Slowest relaxation of a stirred mixture of 4 species

N particles react by
2A ⇌ C + D, k = 3 forward, 3 back
A + B ⇌ B + D, k = 3 forward, 3 back
A + B ⇌ 2D, k = 2 forward, 3 back
A + C ⇌ B + D, k = 9 forward, 6 back
A + D ⇌ B + C, k = 9 forward, 6 back
B + C ⇌ 2C, k = 6 forward, 9 back
at rates k·nn′/N, or k·n(n − 1)/N for like reactants. Bound the master equation's least nonzero decay rate Δ, over all compositions, as N → ∞.

All bounds are rounded outwards (lower ones down, upper ones up). The percentage width comes from the printed bounds.

Write dp/dt = −Hp/N. Detailed balance holds at A:B:C:D = 2:3:2:2, so H is similar to a sum of positive terms hᵢⱼ, one for each pair of particles. Two particles: H = [[6,−3], [−6,3]] on AA,CD; H = [[5,0,−3,−6], [0,9,−6,0], [−3,−9,9,0], [−2,0,0,6]] on AB,AC,BD,DD; H = [[9,−6,0], [−9,12,−18], [0,−6,18]] on AD,BC,CC; and H = 0 on any other pair. So a pair term has norm 27.

Upper bounds. The fractions obey a′ = −6a² − 5ab − 9ac − 9ad + 6bc + 9bd + 6cd + 3d², b′ = −2ab + 9ac + 9ad − 12bc − 6bd + 9c² + 3d², c′ = 3a² − 9ac + 9ad + 6bd − 9c² − 3cd, d′ = 3a² + 7ab + 9ac − 9ad + 6bc − 9bd − 3cd − 6d². Near an equilibrium, linear observables are eigenfunctions up to an error of order 1/√N, so each nonzero eigenvalue x of the linearized dynamics is at least Δ. Among the species present, its matrix is minus the Jacobian. For absent species it is instead minus the rate matrix of one such particle in that background, which counts as lost when a reaction leaves two of them. For example, by composition A:B:C:D,
0:1:0:0 has [[5,0,0,−3], [0,0,0,0], [0,0,12,0], [−3,0,0,9]], x(x − 12)(x² − 14x + 36) = 0, so Δ ≤ 7 − √13 ≤ 3.395.
2:3:2:2 has [[75,−20,−12,−33], [−30,40,−18,−12], [−12,−12,60,−30], [−33,−8,−30,75]]/9, x(9x³ − 250x² + 2220x − 6300) = 0, so Δ ≤ 6.207.

Lower bounds. H² sums products of pair terms that coincide (≥ 0), share one particle (T) or are disjoint (R ≥ 0). If T + tR ≥ κH for n particles and some fixed t, averaging over the n-subsets of N particles gives T + tR(n − 3)/(N − 3) ≥ κH(N − 2)/(n − 2). For large N the left side is at most H², so Δ ≥ κ/(n − 2).

Lower bounds on Δ as n grows. Knabe's version uses only the n-particle gap ε and the pair term's norm, and the other columns are κ/(n − 2):
n | largest matrix | gap ε of H ≥ | Knabe (ε − 27)/(n − 2) | t = 0 | t = 1 | t = 100 | seconds
3 | 19 | 1.92 | none | fails (≈ −10) | fails (≈ −10) | fails (≈ −10) | 0.02
4 | 34 | 6.222 | none | fails (≈ −4.7) | fails (≈ −3.2) | 0.0484 | 0.03
5 | 55 | 11.58 | none | fails (≈ −2.5) | fails (≈ −0.47) | 2.75 | 0.03
7 | 119 | 18.01 | none | fails (≈ −0.38) | 1.12 | 3.27 | 0.06
10 | 285 | 28.22 | 0.1525 | 0.503 | 2.10 | 3.368 | 0.4

So 3.368 ≤ Δ ≤ 3.395, a width of 0.80% of the upper bound. A worst state (uncertified) at n = 10, t = 100 has mean composition 8:90:≈0:2%, against 0:100:0:0% for the best equilibrium above.